Bottom of the lowest band, from local energies, in a one-dimensional lattice with a centre of inversion

A particle in the infinite continuum has H = −∇² + V, where

V = 4 C₁ − 3 C₂ + 1.5 C₃
C₁ = cos x
C₂ = cos 2x
C₃ = cos 4x

Here x is the position times the lattice's wave number b, and energies are in units of ħ²b²/2m. Bound the least energy E₀, which is measured from V's mean.

Bounds are rounded outwards (lower ones down, upper ones up). Percentages come from the printed numbers.

Term by term V ≥ −(4×1 + 3×1 + 1.5×1) = −8.5, and subdividing the cell proves V ≥ v = −5.82. To improve on E₀ ≥ −5.82, write H = (∇ + ∇S)†·(∇ + ∇S) + ε, with S real and periodic. Here ε = V + ∇²S − |∇S|² is the local energy of exp(−S). The first term is nonnegative and annihilates exp(−S), so min ε ≤ E₀ ≤ max ε (Barta).

Build S from C₁, C₂ and C₃. Each symmetrized wave C below has −∇²C = tC, so its coefficient in ∇Cᵢ·∇Cⱼ is that in CᵢCⱼ times (tᵢ + tⱼ − t)/2.

wave | t | size at most
C₁ | 1 | 1
C₂ | 4 | 1
C₃ | 16 | 1
C₄ = cos 3x | 9 | 1
C₅ = cos 5x | 25 | 1
C₆ = cos 6x | 36 | 1
C₇ = cos 8x | 64 | 1

C₁² = 1/2 + (1/2) C₂, so |∇C₁|² = 1/2 − (1/2) C₂
C₁C₂ = (1/2) C₁ + (1/2) C₄, so ∇C₁·∇C₂ = C₁ − C₄
C₁C₃ = (1/2) C₄ + (1/2) C₅, so ∇C₁·∇C₃ = 2 C₄ − 2 C₅
C₂² = 1/2 + (1/2) C₃, so |∇C₂|² = 2 − 2 C₃
C₂C₃ = (1/2) C₂ + (1/2) C₆, so ∇C₂·∇C₃ = 4 C₂ − 4 C₆
C₃² = 1/2 + (1/2) C₇, so |∇C₃|² = 8 − 8 C₇

For S = s₁C₁ + s₂C₂ + s₃C₃, ε has mean −0.5 s₁² − 2 s₂² − 8 s₃², and its terms include C₁ times 4 − s₁ − 2 s₁s₂, C₂ times −3 − 4 s₂ + 0.5 s₁² − 8 s₂s₃ and C₃ times 1.5 − 16 s₃ + 2 s₂².

The coefficients 4, −0.75 and 0.09375 would make ∇²S cancel V. Tuned for a term-by-term estimate, S = 2.7 C₁ + 0.18 C₂ + 0.09 C₃ gives
ε = −3.7746 + 0.328 C₁ − 0.2046 C₂ + 0.1248 C₃ + 0.972 C₅ + 0.1296 C₆ + 0.0648 C₇.
The waves add up to at most 1.824 in size, so E₀ ≥ −5.60.

Tuned for the true minimum, S = 2.6 C₁ + 0.13 C₂ + 0.05 C₃ gives
ε = −3.4338 + 0.724 C₁ − 0.192 C₂ + 0.7338 C₃ + 0.156 C₄ + 0.52 C₅ + 0.052 C₆ + 0.02 C₇.
At x = π, ε ≈ −4.220, and subdivision proves −4.221 ≤ ε ≤ −1.4 everywhere.

Since min ε is concave in S, it can be maximized numerically, and then proved by subdivision. The listed waves join S in order of their terms' sizes in the last ε above. The shortfall is measured from the upper end of −4.160892 ≤ E₀ ≤ −4.160891, which Ritz's method and a Schur complement give in 56 fully symmetric functions (the ground state is positive, so it has that symmetry).

waves in S | rounded coefficients of C₁, C₂, C₃ | E₀ ≥ | relative shortfall | time
C₁, C₂ and C₃ | 2.6, 0.13, 0.05 | −4.1928 | 0.77% | 18 ms
+ C₄, C₅ | 2.0, −0.41, −0.05 | −4.1641 | 0.077% | 35 ms
+ C₆, C₇ | 2.6, 0.04, 0.03 | −4.16126 | 0.0089% | 45 ms

Add one wave to C₁, C₂ and C₃ and optimize again. C₄ with a rounded coefficient of −0.059 gives E₀ ≥ −4.1727 (removing 63% of the shortfall), C₅ with 0.0043 gives −4.1803 (39%), C₆ with −0.00091 gives −4.1856 (23%) and C₇ with −9.5×10⁻⁵ gives −4.1908 (6.3%).

Second-order perturbation theory gives −4²×(1/2)/1 − 3²×(1/2)/4 − 1.5²×(1/2)/16 ≈ −9.195, which is provably too low, by about 121% of |E₀|.